Delsarte–Yudin bounds for 82 pure states on ℂP³ with the long-range repulsion −√r

N = 82 pure states of a system with 4 levels act as classical particles. Unit vectors x and y have the distance r = √(1 − |⟨x,y⟩|²). The energy E sums −√r over all 3321 pairs, and E₀ is its minimum.

Bounds are rounded outwards (lower ones down, upper ones up). Gaps come from the printed bounds.

With t = |⟨x,y⟩|², a pair has f(t) = −(1 − t)^(1/4). The zonal polynomials of ℂP³ are P₁ = (4t − 1)/3, P₂ = (15t² − 10t + 1)/6, P₃ = (56t³ − 63t² + 18t − 1)/10, P₄ = (210t⁴ − 336t³ + 168t² − 28t + 1)/15, … By the addition theorem, each structure factor S_k = 1 + (1/41) Σ_pairs P_k(t) is a sum of squares. For h = Σ c_k P_k,
E = 3362 c₀ − 41 h(1) + Σ_pairs (f − h) + 41 Σ_(k≥1) c_k S_k,
so E₀ ≥ 3362 c₀ − 41 h(1) if h ≤ f and c₁, c₂, … ≥ 0.

Where should h touch f? The uniform moments are ⟨t^j⟩ = 1/4, 1/10, 1/20, 1/35, … If S₁ to S_m vanished, a particle's 81 partners would have Σ t^j = 82⟨t^j⟩ − 1 = 39/2, 36/5, 31/10, 47/35, … up to j = m. Rule m, the Gauss or Radau quadrature for these sums, puts w partners at each root t of a polynomial. As f's derivatives are nonnegative, its Hermite interpolant there is an h ≤ f. Each has c_k ≥ 0, and proves E₀ ≥ 41 Σ w f. The last column is the rule's own 1 + Σ w P_(m+1)(t), which no real configuration can make negative. All entries are calculated from the unrounded t and w.
m | polynomial | t (w) | f(t) | lower bound | S_(m+1)
1 | 54t − 13 | 0.241 (81) | −0.9335 | −3100.1 | −6.3
2 | t(65t − 24) | 0 (28.19), 0.369 (52.81) | −1.000, −0.8912 | −3085.39 | −2.5
3 | 165t² − 90t + 7 | 0.094 (47.75), 0.451 (33.25) | −0.9756, −0.8606 | −3083.229 | 0.60
At m = 4 the rule needs w = −148 at t = 0. Rule 3 has S₅ = 2.7, S₆ = −0.038, S₇ = 0.86, S₈ = 1.4, S₉ = 0.86.

For an explicit h of degree 3, round the nodes to 0.1, 0.1, 0.45, 0.45 (doubled where h is tangent). Calculated unrounded and shown to 6 decimals, f's divided differences are
order 0: −0.974004, −0.974004, −0.861174, −0.861174
order 1: 0.270557, 0.322372, 0.391443
order 2: 0.148044, 0.197344
order 3: 0.140857
h = −0.974004 + 0.270557(t − 0.1) + 0.148044(t − 0.1)² + 0.140857(t − 0.1)²(t − 0.45)
= −1.000213 + 0.255033t + 0.056487t² + 0.140857t³
= −0.923763 + 0.264794 P₁ + 0.085981 P₂ + 0.025153 P₃.
Here f − h = (t − 0.1)²(t − 0.45)² f⁽⁴⁾(ξ)/24 ≥ 0, h(1) = −0.547835 and E₀ ≥ −3083.23.

Rule 3 violates S₆ ≥ 0. Linear programs go further, with h ≤ f proved in interval arithmetic.
degree | k > 3 held at S_k ≈ 0 | nearest shells t (w) with w ≥ 0.01, uncertified | lower bound | next S_k ≤ −0.002 (k ≤ 16) | seconds
6 | 6 | 0 (0.41), 0.095 (47.44), 0.452 (33.15) | −3083.226 | – | 0.06

The best of 235 numerical descents has, numerically, 82 inequivalent sites, with t from 8×10⁻⁵ to 0.571. Its verified energy gives −3083.226 ≤ E₀ ≤ −3083.034. Random positions average −3065.54, so the correlation energy (the amount that the upper bound saves) is 17.49. Relative to the correlation energy, the gap is 98% at degree 1, 13% at 2, 1.1% at 3 and 1.1% at 6.

Of the remaining gap of 0.192, Σ (f − h) supplies 65.1% (all shares are uncertified, and from unrounded values). Here the trial's pairs are assigned to the relaxed optimum's nearest shell in t:
r | partners, relaxed | partners, trial | share of gap
0.740 | 33.2 | 32.29 | 48.3%
0.951 | 47.4 | 39.59 | 15.3%
1.000 | 0.41 | 9.12 | 1.5%
The S_k supply 34.9%. Forbidding P_k at degree 6 adds the last column to the relative gap. A 0 means zero within the solvers' tolerance.
k | c_k | relaxed S_k | trial S_k | share of gap | loss
1 | 0.264 | 0 | 1.2×10⁻⁶ | under 0.1% | 1100%
2 | 0.0853 | 0 | 0.00026 | 0.5% | 87%
3 | 0.0238 | 0 | 0.0098 | 5.0% | 11%
4 | 0 | 0.61 | 1.0 | 0% | 0
5 | 0 | 2.7 | 1.8 | 0% | 0
6 | 0.00208 | 0 | 0.66 | 29.4% | 0.018%

No slack term can exceed the gap, so a ground state has every r ≥ 0.13 (by interval bounds on the last f − h; the trial's least is 0.655) and S₁ ≤ 0.192/(41c₁) ≤ 0.018.